Temple and Schur bounds for Cu₄ as a cubane

All 4 sites are Cu²⁺ (s = 1/2). H = Σ J Sᵢ·Sⱼ over 6 bonds (model values, cm⁻¹):
J = 40 on 1–4
J = 30 on 2–4, 3–4
J = −20 on 1–2, 1–3
J = −16 on 2–3
Bound E(S), the lowest energy of total spin S, and find the ground state's spin.

Bounds are rounded outwards (lower ones down, upper ones up), and the squared elements w and the terms of Schur's sum are rounded up. Errors and differences come from the printed numbers.

With S(…) summing spins, H is H₀ = −16 S₂·S₃ − 20 S₁·S(2,3) + 30 S(1,2,3)·S₄ plus V = 10 S₁·S₄. If S(2,3) and S(1,2,3) have spins a and b, H₀ has Kambe's levels ε = 2 a(a+1) − 25 b(b+1) + 15 S(S+1) + 8.25. Also 10 S₁·S₄ ≥ −10×(1/2)×(1/2 + 1) = −7.5.

By Weyl, a sector's nth level is at least its nth ε − 7.5; ρ is this bound for n = 2. Its first Kambe state has ⟨H⟩ = η ≥ E, where each bond of V adds J × projection factors × the dot product of the groups it joins. V's squared elements w to other states follow from 6j symbols, and only nonzero ones are listed. Temple gives E ≥ η − Σw/(ρ − η) if η < ρ. The Schur complement gives E ≥ L if L < ρ and Σ w/(ε − 7.5 − L) ≤ η − L.

S = 1, 3 multiplets: (a, b) = (1, 3/2) at ε = −51.5, (0, 1/2) at 19.5, (1, 1/2) at 23.5.
  η = −51.5 + 10×(1/3)×(−5/4) = −167/3, between −55.66667 and −55.66666, and ρ = 12.
  To (1, 1/2) at 23.5: w = 10²×2/9 < 22.223
  Temple: E ≥ −55.66667 − 22.223/67.66666 ≥ −55.996.
  Schur: L = −55.976 works, as 22.223/71.976 ≤ 0.30876 ≤ 0.30933.

S = 0, 2 multiplets: (a, b) = (0, 1/2) at ε = −10.5, (1, 1/2) at −6.5.
  η = −10.5 + 10×(−3/4) = −18, and ρ = −14.
  Every w vanishes, so E = η.

Diagonalization certifies −55.9494 ≤ E(1) ≤ −55.9493. Errors from that upper end, relative to η − E ≈ −55.66666 + 55.9493 = 0.28264, with Schur and Ritz keeping the lowest Kambe states exactly:
  Weyl: ≥ −59 (1079%)
  Temple: ≥ −55.996 (17%)
  1 to 2 states: ≥ −55.976 (9.4%), ≤ −55.66666 (100%)
With the true second level, about 22.000, in place of ρ, Temple's formula would give −55.66666 − 22.223/77.66666 ≈ −55.9528, an error of 1.2%.

For other spins Weyl gives E(2) ≥ 1 from (1, 3/2). So S = 1 is lowest, by between −18 + 55.9493 = 37.9493 and −18 + 55.9494 = 37.9494 cm⁻¹.